Density-matrix bounds for triplet H₂AlSiH as the Al–Si bond stretches, (4e, 5o)

The model geometry, chosen for the triplet, is planar Cs, with these bond lengths in Å: Al–Si 2.39; Al–H1 1.59; Al–H2 1.59; Si–H3 1.50. Angles: H1–Al–Si 120°, H2–Al–Si 117°, H3–Si–Al 126°. Dihedral: H1–Al–Si–H3 0°. From there Al–Si is set to r = 2, 2.39, 2.9, 3.5, 4.1, 4.8 and 6 Å, the pieces moving rigidly. At each point H is the Coulomb Hamiltonian of 4 electrons in the 5 natural orbitals of a ³A″ CASSCF/cc-pVDZ solution, with 13 inner orbitals (11 a′, 2 a″) kept full. This finite model is defined by its integrals in double precision, and its lower bounds say nothing about the continuum.

Orbitals at 2.39 Å (Cs labels; main atomic weights; outer means beyond the valence shells):
1 (a′): σ(Al–Si); Si 3s 48%, Al 3p 23%
2 (a′): on Si; Si 3p 76%, Si 3s 15%
3 (a″): π(Al–Si); Si 3p 86%, Al 3p 13%
4 (a″), 5 (a′): partly outer

E(r) is H's lowest triplet eigenvalue, in millihartree (mEh) from −532.522 hartree. The correlation energy will mean its depth below Φ, the high-spin determinant of these orbitals with most weight in that state. How do the lower bounds hold up along this path, and what do they prove about its shape?

Energy bounds are rounded outwards (lower ones down, upper ones up). The gaps and percentages that follow come from the printed numbers, and are rounded up where marked ≤.

⟨H⟩ is linear in the one- and two-electron density matrices (the moments), so its minimum under conditions that every state obeys is a lower bound, here certified in interval arithmetic. The minimizing moments are called the optimum. With annihilators a, occupations n = a†a and their total N, ⟨B†B⟩ ≥ 0 for any linear combination B of monomials aa (D), a†a† (Q) or a†a (G). For aaa (T1) or a†aa (T2), the three-electron terms cancel in ⟨B†B + BB†⟩ ≥ 0. With S_z = S = 1, the sum rules are ⟨X(N↑ − 3)⟩ = ⟨X(N↓ − 1)⟩ = ⟨XS₊⟩ = 0 for X = 1 or a†a.

Full CI gives the trial state Ψ (³A″), which is numerically exact, so the gaps below are the lower bounds' own slack.
r | natural occupations | weight of Φ | correlation energy | E ≤
2 Å | 1.98 1.00 1.00 0.01 0.01 | 0.98 | 18.6 | 31.987
2.39 Å | 1.98 1.00 1.00 0.02 0.01 | 0.98 | 18.4 | −18.439
2.9 Å | 1.96 1.00 0.99 0.03 0.02 | 0.96 | 21.5 | 2.390
3.5 Å | 1.92 1.00 1.00 0.07 0.01 | 0.94 | 30.2 | 37.767
4.1 Å | 1.93 1.00 0.99 0.07 0.01 | 0.96 | 25.2 | 47.091
4.8 Å | 1.93 1.00 0.99 0.07 0.01 | 0.96 | 25.1 | 47.770
6 Å | 1.93 1.00 0.99 0.07 0.01 | 0.96 | 25.2 | 47.910

Lower bounds, with each gap as a share of the correlation energy:
r | DQ | DQG | DQG+T1 | DQG+T1+T2
2 Å | 16.51 (83%) | 31.856 (0.70%) | 31.986 (≤ 0.0054%) | 31.986 (≤ 0.0054%)
2.39 Å | −34.44 (87%) | −18.593 (0.84%) | −18.440 (≤ 0.0055%) | −18.440 (≤ 0.0055%)
2.9 Å | −15.33 (82%) | 2.164 (1.1%) | 2.389 (≤ 0.0047%) | 2.389 (≤ 0.0047%)
3.5 Å | 23.85 (46%) | 37.628 (0.46%) | 37.766 (≤ 0.0034%) | 37.766 (≤ 0.0034%)
4.1 Å | 31.99 (60%) | 46.959 (0.52%) | 47.090 (≤ 0.0040%) | 47.090 (≤ 0.0040%)
4.8 Å | 32.24 (62%) | 47.644 (0.50%) | 47.768 (≤ 0.0080%) | 47.769 (≤ 0.0040%)
6 Å | 32.46 (61%) | 47.785 (0.50%) | 47.909 (≤ 0.0040%) | 47.909 (≤ 0.0040%)
mean seconds | 0.03 | 0.06 | 0.09 | 0.4

Next is the DQG optimum, uncertified. An eigenvalue is the least value of a condition's mean square over B with coefficients of norm 1 (– if above −10⁻⁵).
r | DQG gap | largest difference from Ψ's occupations | T1 eigenvalue | T2 eigenvalue | gap closed by T1
2 Å | 0.131 | 0.0003 | −0.00046 | −0.00046 | 99.2%
2.39 Å | 0.154 | 0.0004 | −0.00053 | −0.00054 | 99.4%
2.9 Å | 0.226 | 0.0009 | −0.0011 | −0.0013 | 99.6%
3.5 Å | 0.139 | 0.0006 | −0.00089 | −0.0011 | 99.3%
4.1 Å | 0.132 | 0.0005 | −0.00066 | −0.00081 | 99.2%
4.8 Å | 0.126 | 0.0005 | −0.00068 | −0.00093 | 98%
6 Å | 0.125 | 0.0005 | −0.00068 | −0.00094 | 99.2%

At 2.39 Å, Ψ has the leading weights |21100⟩ 0.976, |11101⟩ 0.0065, |12010⟩ 0.0055 (digits are occupations of that point's natural orbitals, in order). The DQG optimum violates T1, for example on orbitals 1 [σ(Al–Si)], 2 [on Si], 3 [π(Al–Si)] and 5 [partly outer]. Take B₁ = a₃↑a₂↑a₁↓ and B₂ = a₅↑a₃↓a₂↑ (braces are anticommutators).
rounded mean of | Ψ | DQG
{B₁†, B₁} = n₁↓n₂↑n₃↑ + (1−n₁↓)(1−n₂↑)(1−n₃↑) = 1 − n₁↓ − n₂↑ − n₃↑ + n₁↓n₂↑ + n₁↓n₃↑ + n₂↑n₃↑ | 0.97650 | 0.97602
{B₂†, B₂} = n₂↑n₃↓n₅↑ + (1−n₂↑)(1−n₃↓)(1−n₅↑) | 0.00342 | 0.00344
{B₁†, B₂} = −[n₂↑ + (1−n₂↑)]a†₁↓a†₃↑a₅↑a₃↓ = −a†₁↓a†₃↑a₅↑a₃↓ | −0.05781 | −0.05856
For B = B₁ + 16B₂, the last column gives ⟨B†B + BB†⟩ = 0.97602 + 256×0.00344 − 32×0.05856 = −0.01726, against 0.00210 in Ψ. Alone, this 2×2 block gives E ≥ −18.590, closing 1.9% of the gap.

That optimum also violates T2, for example on orbitals 1 [σ(Al–Si)], 2 [on Si], 3 [π(Al–Si)] and 5 [partly outer]. Take B₁ = a†₅↓a₂↑a₁↑, B₂ = a†₂↓a₂↑a₁↑, B₃ = a†₃↓a₃↑a₂↑ and B₄ = a†₁↓a₅↑a₂↑.
rounded mean of | Ψ | DQG
{B₁†, B₁} = n₁↑n₂↑(1−n₅↓) + (1−n₁↑)(1−n₂↑)n₅↓ = n₅↓ + n₁↑n₂↑ − n₁↑n₅↓ − n₂↑n₅↓ | 0.985374 | 0.985027
{B₂†, B₂} = n₁↑n₂↑(1−n₂↓) + (1−n₁↑)(1−n₂↑)n₂↓ | 0.980302 | 0.979950
{B₃†, B₃} = n₂↑n₃↑(1−n₃↓) + (1−n₂↑)(1−n₃↑)n₃↓ | 0.979288 | 0.978804
{B₄†, B₄} = (1−n₁↓)n₂↑n₅↑ + n₁↓(1−n₂↑)(1−n₅↑) | 0.005375 | 0.005417
{B₁†, B₂} = −[n₁↑n₂↑ − (1−n₁↑)(1−n₂↑)]a†₂↓a₅↓ = (1 − n₁↑ − n₂↑)a†₂↓a₅↓ | −0.001555 | −0.001616
{B₁†, B₃} = [n₂↑ + (1−n₂↑)]a†₁↑a†₃↓a₅↓a₃↑ = a†₁↑a†₃↓a₅↓a₃↑ | 0.002073 | 0.002113
{B₁†, B₄} = [n₂↑ + (1−n₂↑)]a†₁↑a†₁↓a₅↓a₅↑ = a†₁↑a†₁↓a₅↓a₅↑ | −0.035016 | −0.035228
{B₂†, B₃} = −[n₂↑ + (1−n₂↑)]a†₁↑a†₃↓a₃↑a₂↓ = −a†₁↑a†₃↓a₃↑a₂↓ | 0.001521 | 0.001552
{B₂†, B₄} = −[n₂↑ + (1−n₂↑)]a†₁↑a†₁↓a₅↑a₂↓ = −a†₁↑a†₁↓a₅↑a₂↓ | −0.025679 | −0.025917
{B₃†, B₄} = −[n₂↑ + (1−n₂↑)]a†₁↓a†₃↑a₅↑a₃↓ = −a†₁↓a†₃↑a₅↑a₃↓ | −0.057808 | −0.058560
For B = 3B₁ + 2B₂ + 5B₃ + 82B₄, the last column gives ⟨B†B + BB†⟩ = 9×0.985027 + 4×0.979950 + 25×0.978804 + 6724×0.005417 − 12×0.001616 + 30×0.002113 − 492×0.035228 + 20×0.001552 − 328×0.025917 − 820×0.058560 = −0.098063, against 0.434080 in Ψ. Alone, this 4×4 block gains next to nothing.

At 2.9 Å, where the DQG gap is largest in mEh, Ψ has the leading weights |21100⟩ 0.964, |11110⟩ 0.0090, |01120⟩ 0.0076. The DQG optimum violates T1, for example on orbitals 1 [σ(Al–Si)], 4 [σ*(Al–Si)] and 5 [partly outer]. For B = a₅↓a₄↑a₁↑, {B†, B} = n₁↑n₄↑n₅↓ + (1−n₁↑)(1−n₄↑)(1−n₅↓) = 1 − n₁↑ − n₄↑ − n₅↓ + n₁↑n₄↑ + n₁↑n₅↓ + n₄↑n₅↓ has the mean 0.0001 in Ψ, but −0.0003 in that optimum. Alone, this inequality gives E ≥ 2.176, closing 5.3% of the gap.

That optimum also violates T2, for example on orbitals 1 [σ(Al–Si)], 2 [on Si], 3 [Si 3pπ], 4 [σ*(Al–Si)] and 5 [partly outer]. Take B₁ = a†₄↓a₃↑a₁↑, B₂ = a†₃↓a₂↑a₁↑, B₃ = a†₂↓a₃↑a₁↑ and B₄ = a†₁↓a₅↑a₁↑.
rounded mean of | Ψ | DQG
{B₁†, B₁} = n₁↑n₃↑(1−n₄↓) + (1−n₁↑)(1−n₃↑)n₄↓ = n₄↓ + n₁↑n₃↑ − n₁↑n₄↓ − n₃↑n₄↓ | 0.97467 | 0.97413
{B₂†, B₂} = n₁↑n₂↑(1−n₃↓) + (1−n₁↑)(1−n₂↑)n₃↓ | 0.97268 | 0.97255
{B₃†, B₃} = n₁↑(1−n₂↓)n₃↑ + (1−n₁↑)n₂↓(1−n₃↑) | 0.97056 | 0.97012
{B₄†, B₄} = n₁↑(1−n₁↓)n₅↑ + (1−n₁↑)n₁↓(1−n₅↑) | 0.01330 | 0.01325
{B₁†, B₂} = −[n₁↑ + (1−n₁↑)]a†₃↑a†₃↓a₄↓a₂↑ = −a†₃↑a†₃↓a₄↓a₂↑ | −0.00214 | −0.00220
{B₁†, B₃} = −[n₁↑n₃↑ − (1−n₁↑)(1−n₃↑)]a†₂↓a₄↓ = (1 − n₁↑ − n₃↑)a†₂↓a₄↓ | 0.00291 | 0.00281
{B₁†, B₄} = −[n₁↑ + (1−n₁↑)]a†₁↓a†₃↑a₅↑a₄↓ = −a†₁↓a†₃↑a₅↑a₄↓ | −0.03040 | −0.03073
{B₂†, B₃} = −[n₁↑ + (1−n₁↑)]a†₂↑a†₂↓a₃↓a₃↑ = −a†₂↑a†₂↓a₃↓a₃↑ | 0.00591 | 0.00614
{B₂†, B₄} = −[n₁↑ + (1−n₁↑)]a†₁↓a†₂↑a₅↑a₃↓ = −a†₁↓a†₂↑a₅↑a₃↓ | 0.06727 | 0.06800
{B₃†, B₄} = −[n₁↑ + (1−n₁↑)]a†₁↓a†₃↑a₅↑a₂↓ = −a†₁↓a†₃↑a₅↑a₂↓ | 0.08452 | 0.08663
For B = 2B₁ − 4B₂ − 5B₃ + 55B₄, the last column gives ⟨B†B + BB†⟩ = 4×0.97413 + 16×0.97255 + 25×0.97012 + 3025×0.01325 + 16×0.00220 − 20×0.00281 − 220×0.03073 + 40×0.00614 − 440×0.06800 − 550×0.08663 = −0.31093, against 1.39770 in Ψ. Alone, this 4×4 block gains next to nothing.

At 6 Å, Ψ has the leading weights |21100⟩ 0.961, |01120⟩ 0.030, |11011⟩ 0.0078. The DQG optimum violates T2, for example on orbitals 1 [on Si], 3 [Si 3pπ], 4 [Si 3p] and 5 [outer Si d]. Take B₁ = a†₄↓a₃↑a₁↑ and B₂ = a†₄↓a₅↑a₄↑.
rounded mean of | Ψ | DQG
{B₁†, B₁} = n₁↑n₃↑(1−n₄↓) + (1−n₁↑)(1−n₃↑)n₄↓ = n₄↓ + n₁↑n₃↑ − n₁↑n₄↓ − n₃↑n₄↓ | 0.9615 | 0.9616
{B₂†, B₂} = n₄↑(1−n₄↓)n₅↑ + (1−n₄↑)n₄↓(1−n₅↑) | 0.0006 | 0.0003
{B₁†, B₂} = [(1−n₄↓) + n₄↓]a†₁↑a†₃↑a₅↑a₄↑ = a†₁↑a†₃↑a₅↑a₄↑ | −0.0246 | −0.0271
For B = B₁ + 24B₂, the last column gives ⟨B†B + BB†⟩ = 0.9616 + 576×0.0003 − 48×0.0271 = −0.1664, against 0.1263 in Ψ. Alone, this 2×2 block, the better of two tried, gives E ≥ 47.829, closing 35% of the gap.

One point's lower bound and another's upper bound enclose E(6 Å) − E(2.39 Å), which the trial energies put at 66.349.
conditions | at least | at most | width over that
DQG | 47.785 − (−18.439) = 66.224 | 47.910 − (−18.593) = 66.503 | 0.42%
DQG+T1 | 47.909 − (−18.439) = 66.348 | 47.910 − (−18.440) = 66.35 | 0.0030%
DQG+T1+T2 | 47.909 − (−18.439) = 66.348 | 47.910 − (−18.440) = 66.35 | 0.0030%
DQ proves that 2.39 Å is the lowest of these points in this orbital space.